Exactly solvable pieces for the spin-1 Heisenberg model on a modulated square lattice, J = (2/3, −1, 1/2, 1)

Spins 1 sit on an infinite square lattice with a periodic pattern of couplings. Its 2D cell has eight sites (A1, A2, B1, B2, C1, C2, D1, D2), and C2(0,−1) is C2 shifted by (0,−1) cells. Each cell's 16 bonds form four symmetry classes:
class 1, J₁ = 2/3: A1–B1, A1–B2, A2–B1, A2–B2 (making squares)
class 2, J₂ = −1: A1–C1, A1–C2(0,−1), A2–C1(−1,0), A2–C2(−1,−1) (making squares)
class 3, J₃ = 1/2: B1–D1, B1–D2, B2–D1(−1,−1), B2–D2(0,−1) (making chains)
class 4, J₄ = 1: C1–D1, C1–D2(1,0), C2–D1, C2–D2 (making chains)
H = Σ J Sᵢ·Sⱼ counts each bond once, with ħ = 1. Bound the ground-state energy per site, e.

Decimal bounds are rounded outwards (lower ones down, upper ones up). Gaps and percentages come from the printed numbers.

Let cₖ be the mean of ⟨S·S⟩ over class k. The classes have 1/2, 1/2, 1/2 and 1/2 bonds per site, so e = (1/3)c₁ − (1/2)c₂ + (1/4)c₃ + (1/2)c₄. An operator inequality on a small piece, averaged over its symmetry copies, constrains c₁, c₂, c₃ and c₄ in any state. Minimizing e under such constraints gives a lower bound. A piece's sites are numbered as listed, and a sum of spins shares its letter with its quantum number.

Single bonds allow −2 ≤ c₁, c₂, c₃, c₄ ≤ 1, so e ≥ −8/3, with the optimum c = (−2, 1, −2, −2).

Stars.
(a) On the two-arm star {C1, D1, D2(1,0)}, K = S₂+S₃ and T = S₁+K give S₁·K = (1/2)T(T+1) − (1/2)K(K+1) − 1, with minimum −3 at (K, T) = (2, 1) (next −2 at (1, 0), then −1 at (1, 1) and (2, 2)). Its two bonds of class 4 give 2c₄ ≥ −3, which the last optimum's −4 violates.
(b) On the three-arm star {B1, A1, A2, D1}, K = S₂+S₃+S₄ and T = S₁+K give S₁·K = (1/2)T(T+1) − (1/2)K(K+1) − 1, with minimum −4 at (K, T) = (3, 2) (next −3 at (2, 1), then −2 at (1, 0)). Its bonds 1–2, 1–3 (class 1) and 1–4 (class 3) give 2c₁ + c₃ ≥ −4, which the last optimum's −6 violates.
(c) The three-arm star {D1, B1, C1, C2} has the levels of (b). Its bonds 1–2 (class 3) and 1–3, 1–4 (class 4) give c₃ + 2c₄ ≥ −4, which the last optimum's −6 violates.
By c₂ ≤ 1, (a), (b) and (c), e = (1/2)(−c₂) + (1/6)(2c₄) + (1/6)(2c₁ + c₃) + (1/12)(c₃ + 2c₄) ≥ −1/2 − 1/2 − 2/3 − 1/3 = −2, now at c = (−3/2, 1, −1, −3/2).

Complete multipartite pieces.
(d) On the square {A1, A2, B1, B2} (opposite corners first), K = S₁+S₂, L = S₃+S₄ and T = K+L give K·L = (1/2)T(T+1) − (1/2)L(L+1) − (1/2)K(K+1), with minimum −6 at (K, L, T) = (2, 2, 0) (next −5 at (2, 2, 1)). Its four bonds of class 1 give 4c₁ ≥ −6, which the last optimum's −6 just meets.
They gain nothing, as c = (−3/2, 1, −1, −3/2) still satisfies all 4 inequalities kept for these pieces. The others aren't listed here.

Trial states give upper bounds.
Point the spins in a plane, with A1 at 0°, A2 at 0°, B1 at 135°, B2 at 135°, C1 at 30°, C2 at 30°, D1 at 240°, D2 at 240° in every cell. Then c₁ = cos 135°, c₂ = cos 30°, c₃ = cos 105° and c₄ = cos 150°, so e ≤ −1.1664.
Put B1, B2, D1 and D2 down and A1, A2, C1 and C2 up in every cell. Then 4 of 4, 0 of 4, 0 of 4 and 4 of 4 bonds are antiparallel, so c = (−1, 1, 1, −1) and e ≤ −13/12 < −1.0833.
On each antiparallel bond, with i up and j down, now apply exp(−2iθ SˣᵢSʸⱼ), and write s = sin θ, u = cos θ. These gates commute, and a partner of spin S shortens a site's mean spin by u^(2S). Summing 2S over a site's partners gives m = 4. With g = uᵐ⁻¹, a gated bond's ⟨S·S⟩ is multiplied by gᵢgⱼ + s(gᵢ + gⱼ), and any other's by u^(2S) for each partner that its ends don't share:
  c₁ = −u⁶ − 2su³
  c₂ = u⁸
  c₃ = u⁸
  c₄ = −u⁶ − 2su³
At s = 0.21, c ≈ (−1.2660, 0.8349, 0.8349, −1.2660) and e ≤ −1.2637.
Or isolate the square {A1, A2, B1, B2} and the bonds {C1, D1} and {C2, D2}, repeated in every cell. Rotation-averaged ground states make all other bonds vanish. On {A1, A2, B1, B2}, K = S₁+S₂, L = S₃+S₄ and T = K+L give (2/3)K·L = (1/3)T(T+1) − (1/3)L(L+1) − (1/3)K(K+1), with minimum −4 at (K, L, T) = (2, 2, 0). So e ≤ (−4 − 2 × 2)/8 = −1.

Each row keeps the pieces above it, except in the last column. Gaps run from the exact fractions above to the −1.2637 of the gated state, relative to its magnitude.
pieces added | inequalities kept for these pieces (the strongest for each left side) | e ≥ | gap | e ≥ from these and single bonds
single bonds | 8 | −2.6667 | 111% | −2.6667
stars | 16 | −2.0000 | 58% | −2.0000
complete multipartite pieces | 4 | −2.0000 | 58% | −2.2500
The last column also rests on:
  2c₃ + 2c₄ ≥ −6, from equal weights on the square {B1, C2, D1, D2} (opposite corners first)
  for complete multipartite pieces, e = (1/2)(−c₂) + (1/4)c₄ + (1/12)(4c₁) + (1/8)(2c₃ + 2c₄) ≥ −1/2 − 1/2 − 1/2 − 3/4 = −9/4
Of the inequalities kept in all rows together, 15 aren't printed above, as no bound in the table needs them.

So −2.0000 ≤ e ≤ −1.2637. The gated state leaves slack 0.1651 in c₂ ≤ 1, 0.4680 in (a), 2.3029 in (b) and 2.3029 in (c). Multiplied by 1/2, 1/6, 1/6 and 1/12, that is 11%, 11%, 52% and 26% of the gap of 0.7363. With e ≤ −1.2637, single bonds and the lettered inequalities force −1.500 ≤ c₁ ≤ 0.709; c₂ ≥ −0.473; −1.500 ≤ c₄ ≤ 0.140.